Two-electron density-matrix bounds for HPC⁻ with C–P–H at 150°, (7e, 7o)

The model geometry is Cs, with these bond lengths in Å: C–P 1.68; P–H 1.49. Angle: H–P–C 105°. From there the angle C–P–H is set to 150°. H is the Coulomb Hamiltonian of 7 electrons in the 7 natural orbitals of a ²A′ CASSCF/cc-pVDZ solution, with 8 inner orbitals (6 a′, 2 a″) kept full. This finite model is defined by its integrals in double precision, and its lower bounds say nothing about the continuum.

Orbitals (Cs labels; main atomic weights):
1 (a′): σ(C–P); C 2s 50%, P 3p 34%
2 (a′): mixed; P 3p 39%, C 2p 23%, C 2s 19%
3 (a′): mixed; C 2p 54%, P 3p 30%
4 (a′): σ*(C–P, P–H); C 2p 60%, H 1s 17%
5 (a′): mixed; C 2p 34%, P 3p 29%, H 1s 18%
6 (a″): π*(C–P); C 2p 68%, P 3p 23%
7 (a′): σ*(C–P); P 3p 45%, C 2p 21%

The determinant Φ with occupations |2221000⟩ and unpaired spins up lies at −378.9945 hartree. E is H's lowest doublet eigenvalue, in millihartree (mEh) from there, and −E will be called the correlation energy. How closely does each positivity condition bound E, and what does it forbid?

Energy bounds are rounded outwards (lower ones down, upper ones up). The gaps and percentages that follow come from the printed numbers, and are rounded down where marked ≥.

⟨H⟩ is linear in the one- and two-electron density matrices (the moments), so its minimum under conditions that every state obeys is a lower bound, here certified in interval arithmetic. The minimizing moments are called the optimum. With annihilators a, occupations n = a†a and their total N, ⟨B†B⟩ ≥ 0 for any linear combination B of monomials aa (D), a†a† (Q) or a†a (G). For aaa (T1) or a†aa (T2), the three-electron terms cancel in ⟨B†B + BB†⟩ ≥ 0. With S_z = S = 1/2, the sum rules are ⟨X(N↑ − 4)⟩ = ⟨X(N↓ − 3)⟩ = ⟨XS₊⟩ = 0 for X = 1 or a†a. They fix 6 ↑↑, 12 ↑↓ and 3 ↓↓ electron pairs, and 3, 12 and 6 hole pairs. The 1,107 distinct moments fill blocks of these sizes.
operators | A′ | A″
D, Q, ΔS_z = 0 | 37 | 12
D, Q, ΔS_z = ±1 | 15 | 6
G, ΔS_z = 0 | 74 | 24
G, ΔS_z = ±1 | 37 | 12
T1, ΔS_z = ±1/2 | 96 | 51
T1, ΔS_z = ±3/2 | 20 | 15
T2, ΔS_z = ±1/2 | 330 | 160
T2, ΔS_z = ±3/2 | 96 | 51

H couples Φ by V = 90 mEh to a function with occupations |2201200⟩ that lies Δ = 736 above it, so those two alone reach about Δ/2 − √(V² + Δ²/4) = −11. Full CI (420 ²A′ functions) gives a state Ψ with the leading weights |2221000⟩ 0.935, |2201200⟩ 0.0099, |2121100⟩ 0.0093, |2112100⟩ 0.0041, |2121001⟩ 0.0037, |2111020⟩ 0.0034 and occupations 1.980, 1.963, 1.948, 1.003, 0.058, 0.027, 0.022. Ψ proves E ≤ −64.669 and is numerically exact, so a lower bound's gap to that is its own slack. Among cheaper upper bounds, CISD (99 functions) gives −61.5, CISDT (244 functions) gives −63.63 and CISDTQ (369 functions) gives −64.639, with excitations counted by orbital occupations.

In the ladder, Pauli caps each spin orbital at one electron. An eigenvalue is the least value of a condition's mean square over B with coefficients of norm 1, and the last column has those below −10⁻⁵ of the next two conditions, at each optimum.
conditions | E ≥ | gap | gap over −E | seconds | eigenvalues
D | −2301 | 2236.331 | 3458% | 1.9 | Q −2.4, G −8.6
D+Pauli | −1757 | 1692.331 | 2617% | 1.8 | Q −1.0, G −4.0
DQ | −390 | 325.331 | 503% | 1.0 | G −1.3, T1 −0.39
DG | −81.33 | 16.661 | 26% | 2.1 | Q −0.032, T1 −0.032
DQG | −72.84 | 8.171 | 13% | 2.2 | T1 −0.0072, T2 −0.013
DQG+T1 | −67.70 | 3.031 | 4.7% | 4.3 | T2 −0.0032
DQG+T2 | −64.886 | 0.217 | 0.34% | 22 | T1 −0.00008
DQG+T1+T2 | −64.881 | 0.212 | 0.33% | 21 | –

D alone lets orbital 1 [σ(C–P)] hold 3.11 electrons, and Pauli closes 24% of the D gap.

The D+Pauli optimum violates Q, for example on orbitals 1 [σ(C–P)] and 2 [mixed]. Take B₁ = a†₁↑a†₁↓ and B₂ = a†₂↑a†₂↓.
rounded mean of | Ψ | D+Pauli
B₁†B₁ = (1−n₁↑)(1−n₁↓) = 1 − n₁↑ − n₁↓ + n₁↑n₁↓ | 0.003 | 0.203
B₂†B₂ = (1−n₂↑)(1−n₂↓) = 1 − n₂↑ − n₂↓ + n₂↑n₂↓ | 0.005 | 0.191
B₁†B₂ = a₁↓a₁↑a†₂↑a†₂↓ = a†₂↑a†₂↓a₁↓a₁↑ | 0.003 | −0.899
In the last column the cross term's size exceeds the Cauchy–Schwarz limit √(0.203×0.191) = 0.197. For B = B₁ + B₂, ⟨B†B⟩ = 0.203 + 0.191 − 2×0.899 = −1.404, against 0.014 in Ψ. In all, Q closes 81% of the D+Pauli gap. Imposing this 2×2 block alone gives E ≥ −1742, or 1.1% of the gain from Q. All of Q on these 2 orbitals gives E ≥ −1724, or 2.4% of that gain.

The DQ optimum violates G, for example on orbitals 3, 5 [mixed] and 6 [π*(C–P)]. Take B₁ = a†₆↑a₃↓ and B₂ = a†₆↑a₅↓.
rounded mean of | Ψ | DQ
B₁†B₁ = n₃↓(1−n₆↑) = n₃↓ − n₃↓n₆↑ | 0.966 | 0.359
B₂†B₂ = n₅↓(1−n₆↑) = n₅↓ − n₅↓n₆↑ | 0.023 | −0.008
B₁†B₂ = (1 − n₆↑)a†₃↓a₅↓ | 0.013 | −0.229
The last column's −0.008 for B₂ is already impossible, and the cross term makes it worse. For B = B₁ + 2B₂, ⟨B†B⟩ = 0.359 − 4×0.008 − 4×0.229 = −0.589, against 1.110 in Ψ. In all, G closes 97% of the DQ gap. Imposing this 2×2 block alone gains next to nothing. All of G on these 3 orbitals gives E ≥ −381, or 2.8% of the gain from G.

The DG optimum violates Q, for example on orbitals 1 [σ(C–P)] and 3, 5 [mixed]. Take B₁ = a†₅↑a†₅↓, B₂ = a†₃↑a†₃↓ and B₃ = a†₁↑a†₁↓.
rounded mean of | Ψ | DG
B₁†B₁ = (1−n₅↑)(1−n₅↓) = 1 − n₅↑ − n₅↓ + n₅↑n₅↓ | 0.958 | 0.949
B₂†B₂ = (1−n₃↑)(1−n₃↓) = 1 − n₃↑ − n₃↓ + n₃↑n₃↓ | 0.016 | 0.018
B₃†B₃ = (1−n₁↑)(1−n₁↓) = 1 − n₁↑ − n₁↓ + n₁↑n₁↓ | 0.003 | 0.007
B₁†B₂ = a₅↓a₅↑a†₃↑a†₃↓ = a†₃↑a†₃↓a₅↓a₅↑ | −0.099 | −0.126
B₁†B₃ = a₅↓a₅↑a†₁↑a†₁↓ = a†₁↑a†₁↓a₅↓a₅↑ | −0.026 | −0.059
B₂†B₃ = a₃↓a₃↑a†₁↑a†₁↓ = a†₁↑a†₁↓a₃↓a₃↑ | 0.005 | 0.000
For B = B₁ + 5B₂ + 4B₃, the last column gives ⟨B†B⟩ = 0.949 + 25×0.018 + 16×0.007 − 10×0.126 − 8×0.059 + 40×0.000 = −0.221, against 0.408 in Ψ. In all, Q closes 51% of the DG gap. Imposing this 3×3 block alone gives E ≥ −81.18, or 1.8% of the gain from Q. All of Q on these 3 orbitals gives E ≥ −81.10, or 2.7% of that gain.

The DQG optimum violates T1, for example on orbitals 1 [σ(C–P)], 3 [mixed], 4 [σ*(C–P, P–H)], 5 [mixed] and 7 [σ*(C–P)]. Take B₁ = a₄↑a₃↑a₁↓ and B₂ = a₇↑a₅↑a₁↓ (braces are anticommutators).
rounded mean of | Ψ | DQG
{B₁†, B₁} = n₁↓n₃↑n₄↑ + (1−n₁↓)(1−n₃↑)(1−n₄↑) = 1 − n₁↓ − n₃↑ − n₄↑ + n₁↓n₃↑ + n₁↓n₄↑ + n₃↑n₄↑ | 0.9527 | 0.9523
{B₂†, B₂} = n₁↓n₅↑n₇↑ + (1−n₁↓)(1−n₅↑)(1−n₇↑) | 0.0066 | 0.0007
{B₁†, B₂} = [n₁↓ + (1−n₁↓)]a†₃↑a†₄↑a₇↑a₅↑ = a†₃↑a†₄↑a₇↑a₅↑ | −0.0378 | −0.0464
In the last column the cross term's size exceeds the Cauchy–Schwarz limit √(0.9523×0.0007) = 0.0258. For B = B₁ + 14B₂, ⟨B†B + BB†⟩ = 0.9523 + 196×0.0007 − 28×0.0464 = −0.2097, against 1.1879 in Ψ. In all, T1 closes 63% of the DQG gap. Imposing this 2×2 block alone gives E ≥ −72.82, or 0.4% of the gain from T1. All of T1 on these 5 orbitals gives E ≥ −71.85, or 19% of that gain.

The DQG optimum violates T2, for example on orbitals 6 [π*(C–P)] and 7 [σ*(C–P)]. For B = a†₆↑a₇↑a₆↓, {B†, B} = (1−n₆↑)n₆↓n₇↑ + n₆↑(1−n₆↓)(1−n₇↑) = n₆↑ − n₆↑n₆↓ − n₆↑n₇↑ + n₆↓n₇↑ has the rounded mean 0.0000 in Ψ, but −0.0018 in that optimum. In all, T2 closes 97% of the DQG gap. Imposing this inequality alone gives E ≥ −72.82, or 0.3% of the gain from T2. All of T2 on these 2 orbitals gives E ≥ −72.82, or 0.3% of that gain.

The DQG+T1 optimum violates T2, for example on orbitals 2, 3 [mixed] and 6 [π*(C–P)]. Take B₁ = a†₆↑a₆↓a₂↓ and B₂ = a†₆↑a₆↓a₃↓.
rounded mean of | Ψ | DQG+T1
{B₁†, B₁} = n₂↓(1−n₆↑)n₆↓ + (1−n₂↓)n₆↑(1−n₆↓) = n₆↑ − n₂↓n₆↑ + n₂↓n₆↓ − n₆↑n₆↓ | 0.0000 | −0.0001
{B₂†, B₂} = n₃↓(1−n₆↑)n₆↓ + (1−n₃↓)n₆↑(1−n₆↓) | 0.0000 | −0.0003
{B₁†, B₂} = [(1−n₆↑)n₆↓ − n₆↑(1−n₆↓)]a†₂↓a₃↓ = −(n₆↑ − n₆↓)a†₂↓a₃↓ | 0.0000 | −0.0008
The last column's −0.0003 for B₂ is already impossible, and the cross term makes it worse. For B = B₁ + B₂, ⟨B†B + BB†⟩ = −0.0001 − 0.0003 − 2×0.0008 = −0.0020, against 0.0000 in Ψ. In all, T2 closes 93% of the DQG+T1 gap. Imposing this 2×2 block alone gives E ≥ −67.68, or 0.7% of the gain from T2. All of T2 on these 3 orbitals gives E ≥ −67.68, or 0.7% of that gain.

The optima's moments, here and above, are uncertified. In this selection, n with no arrow counts both spins, and S is an orbital's spin.
rounded mean of | Ψ | DQG+T1+T2 | DQG+T1 | DQG | DQ
n₁ | 1.980 | 1.980 | 1.979 | 1.976 | 1.704
n₂ | 1.963 | 1.962 | 1.958 | 1.953 | 1.357
n₃ | 1.948 | 1.947 | 1.941 | 1.936 | 1.442
n₄ | 1.003 | 1.003 | 1.004 | 1.004 | 1.089
n₅ | 0.058 | 0.059 | 0.064 | 0.068 | 0.482
n₆ | 0.027 | 0.027 | 0.030 | 0.037 | 0.560
n₇ | 0.022 | 0.023 | 0.024 | 0.027 | 0.366
a†₅↑a†₅↓a₃↓a₃↑ | −0.099 | −0.099 | −0.103 | −0.115 | −0.236
a†₆↑a†₆↓a₃↓a₃↑ | −0.053 | −0.054 | −0.056 | −0.057 | −0.055
a†₆↑a†₆↓a₂↓a₂↑ | −0.040 | −0.041 | −0.043 | −0.048 | −0.053
S₂·S₄ | −0.007 | −0.007 | −0.006 | −0.007 | 0.015
S₃·S₅ | −0.006 | −0.006 | −0.006 | −0.005 | 0.015

So −64.881 ≤ E ≤ −64.669. CISD provably holds at least 61.5/72.84 ≥ 84.4% of the correlation energy by DQG, and 61.5/64.881 ≥ 94.7% by DQG+T1+T2.